Delsarte–Yudin and Cohn–Woo three-point bounds for 46 particles on the sphere S⁴ with the logarithmic repulsion −ln r

N = 46 classical particles lie on the unit sphere in ℝ⁵, and r is the chord between two. The energy E sums −ln r over all 1035 pairs, and E₀ is its minimum.

Bounds are rounded outwards (lower ones down, upper ones up). The percentages that pairs and triples leave or close come from the printed bounds.

With t = x·y = 1 − r²/2, a pair has f(t) = −½ ln(2 − 2t). The zonal polynomials of S⁴ are P₁ = t, P₂ = (5t² − 1)/4, P₃ = (7t³ − 3t)/4, P₄ = (21t⁴ − 14t² + 1)/8, P₅ = (33t⁵ − 30t³ + 5t)/8, P₆ = (429t⁶ − 495t⁴ + 135t² − 5)/64, … By the addition theorem, each structure factor S_k = 1 + (1/23) Σ_pairs P_k(t) is a sum of squares. For h = Σ c_k P_k,
E = 1058 c₀ − 23 h(1) + Σ_pairs (f − h) + 23 Σ_(k≥1) c_k S_k,
so E₀ ≥ 1058 c₀ − 23 h(1) if h ≤ f and c₁, c₂, … ≥ 0.

Where should h touch f? The uniform moments are ⟨t^j⟩ = 0, 1/5, 0, 3/35, 0, 1/21, … If S₁ to S_m vanished, a particle's 45 partners would have Σ t^j = 46⟨t^j⟩ − 1 = −1, 41/5, −1, 103/35, −1, 25/21, … up to j = m. Rule m, the Gauss or Radau quadrature for these sums, puts w partners at each root t of a polynomial. As f's derivatives are nonnegative, its Hermite interpolant there is an h ≤ f. Each has c_k ≥ 0, and proves E₀ ≥ 23 Σ w f. The last column is the rule's own 1 + Σ w P_(m+1)(t), which no real configuration can make negative. All entries are calculated from the unrounded t and w.
m | polynomial | t (w) | f(t) | lower bound | S_(m+1)
1 | 45t + 1 | −0.022 (45) | −0.3576 | −370.1 | −10
2 | (t + 1)(55t − 9) | −1 (7.19), 0.164 (37.81) | −0.6931, −0.2572 | −338.3 | −11
3 | 50t² + 5t − 9 | −0.477 (21.04), 0.377 (23.96) | −0.5416, −0.1098 | −322.60 | −3.6
4 | (t + 1)(63t² − 8t − 9) | −1 (1.93), −0.320 (23.89), 0.447 (19.18) | −0.6931, −0.4853, −0.05060 | −319.75 | −2.8
5 | 91t³ + 35t² − 29t − 5 | −0.721 (7.44), −0.155 (21.79), 0.491 (15.76) | −0.6180, −0.4187, −0.008514 | −318.742 | 0.52
At m = 6 the rule needs w = −0.92 at t = −1. Rule 5 has S₇ = 4.0, S₈ = 1.4, S₉ = −1.3, S₁₀ = 0.98, S₁₁ = 1.4. Imposing S_k ≥ 0 up to k = 20 gives −318.664.

For an explicit h of degree 5, round the nodes to −0.7, −0.7, −0.2, −0.2, 0.5, 0.5 (doubled where h is tangent). Calculated unrounded and shown to 6 decimals, f's divided differences are
order 0: −0.611888, −0.611888, −0.437734, −0.437734, 0, 0
order 1: 0.294118, 0.348307, 0.416667, 0.625335, 1
order 2: 0.108378, 0.13672, 0.298097, 0.535236
order 3: 0.056684, 0.134481, 0.338769
order 4: 0.064831, 0.17024
order 5: 0.087841
h = −0.611888 + 0.294118(t + 0.7) + 0.108378(t + 0.7)² + 0.056684(t + 0.7)²(t + 0.2) + 0.064831(t + 0.7)²(t + 0.2)² + 0.087841(t + 0.7)²(t + 0.2)²(t − 0.5)
= −0.346935 + 0.496485t + 0.244001t² + 0.19007t³ + 0.179024t⁴ + 0.087841t⁵
= −0.28279 + 0.598858 P₁ + 0.29068 P₂ + 0.154243 P₃ + 0.0682 P₄ + 0.021295 P₅.
Here f − h = (t + 0.7)²(t + 0.2)²(t − 0.5)² f⁽⁶⁾(ξ)/720 ≥ 0, h(1) = 0.8505 and E₀ ≥ −318.76.

Could real particles follow rule 5? Call its shells A, B, C. The polynomials ℓ_a = Σ ℓ_ak P_k that are 1 on shell a and 0 on the others are 0.1804 − 0.4903 P₁ + 1.1662 P₂, 0.4217 − 0.6274 P₁ − 2.1869 P₂, 0.3978 + 1.1177 P₁ + 1.0207 P₂. Sums of their products would be uniform averages, so a pair in shell c, at t, would carry 46 Σ ℓ_ak ℓ_bk P_k(t)/n_k − ℓ_a(1)δ_bc − ℓ_b(1)δ_ac triangles with the other sides a and b, where n_k = 1, 5, 14 counts harmonics. The table uses the unrounded t and ℓ, and takes each triangle on one of its sides.
ab on c | Gram determinant | count
AA on A | −1.309 | −0.023
AB on A | −0.225 | 0.504
AC on A | 0.23 | 5.964
BB on A | 0.397 | 11.851
BC on A | 0.325 | 9.438
CC on A | −0.351 | 0.363
BB on B | 0.92 | 8.949
BC on B | 0.734 | 7.795
CC on B | 0.418 | 4.745
CC on C | 0.513 | 8.033
The count is negative for AA on A. The count is positive, although a negative determinant forbids the triangle, for AB on A and CC on A.

For three distinct particles x, y, z let u = x·y, v = x·z, p = y·z − uv and q = (1 − u²)(1 − v²). The zonal polynomials of the azimuths about x become Q₀ = 1, Q₁ = p, Q₂ = (4p² − q)/3, Q₃ = 2p³ − pq, Q₄ = (16p⁴ − 12p²q + q²)/5, Q₅ = (16p⁵ − 16p³q + 3pq²)/3, … Averaged over triples, M_k[i, j] = 44⟨u^i v^j Q_k⟩ + ⟨u^(i+j) (1 − u²)^k⟩ is positive semidefinite, by the same addition theorem, and the Gram determinant requires q ≥ p². A semidefinite program adds this up to total degree D, and interval arithmetic verifies its bound.
D | moments | nearest shells t (w) with w > 0.06, uncertified | lower bound | seconds
10 | 66 | −0.77 (5), −0.43 (7.4), −0.09 (17.5), 0.5 (15.1) | no gain | 0.8
12 | 101 | −0.77 (5.2), −0.4 (7.8), −0.08 (16.8), 0.06 (0.2), 0.5 (15.1) | −318.663 | 1.2
14 | 146 | …, −0.41 (5.2), −0.28 (4.5), −0.07 (14.7), 0.33 (0.5), 0.5 (14.7) | −318.652 | 2.4
16 | 203 | …, −0.4 (6.9), −0.16 (10), −0.002 (7.7), 0.28 (0.6), 0.5 (14.5) | −318.630 | 9.0

The best of 1000 numerical descents has, numerically, 23 kinds of site, with t from −0.852 to 0.618. Its verified energy gives −318.630 ≤ E₀ ≤ −318.462. Random positions average −286.16, so the correlation energy (the amount that the upper bound saves) is 32.30. Pairs alone leave 0.63% of the correlation energy. Triples close 0% of that at D = 10, 0.5% at D = 12, 5.9% at D = 14 and 16.8% at D = 16, leaving 0.52%.

At D = 16 the gain over pairs (uncertified) falls to 93% without q ≥ p², 93% without M₀, 21% without M₁, 25% without M₂, 20% without M₃, 67% without M₄ and 45% without M₅. These tests don't cover the other constraints. S₁ to S₉ are 0, 0, 0, 0.0026, 0, 0.99, 3.2, 1.1, 0.13 in the relaxed optimum (where 0 means under 10⁻⁴) and 0, 3.4×10⁻⁵, 0.00039, 0.0077, 0.029, 1.3, 2.8, 0.78, 0.41 in the trial. On the trial, the certificate's slack comes from penalized triangles (26%), M₅ (24%), M₄ (14%), M₃ (14%), M₂ (13%), M₆ (6%) and smaller terms (3%). No pair's slack can exceed the gap, so interval bounds on it show that a ground state has every r ≥ 0.26.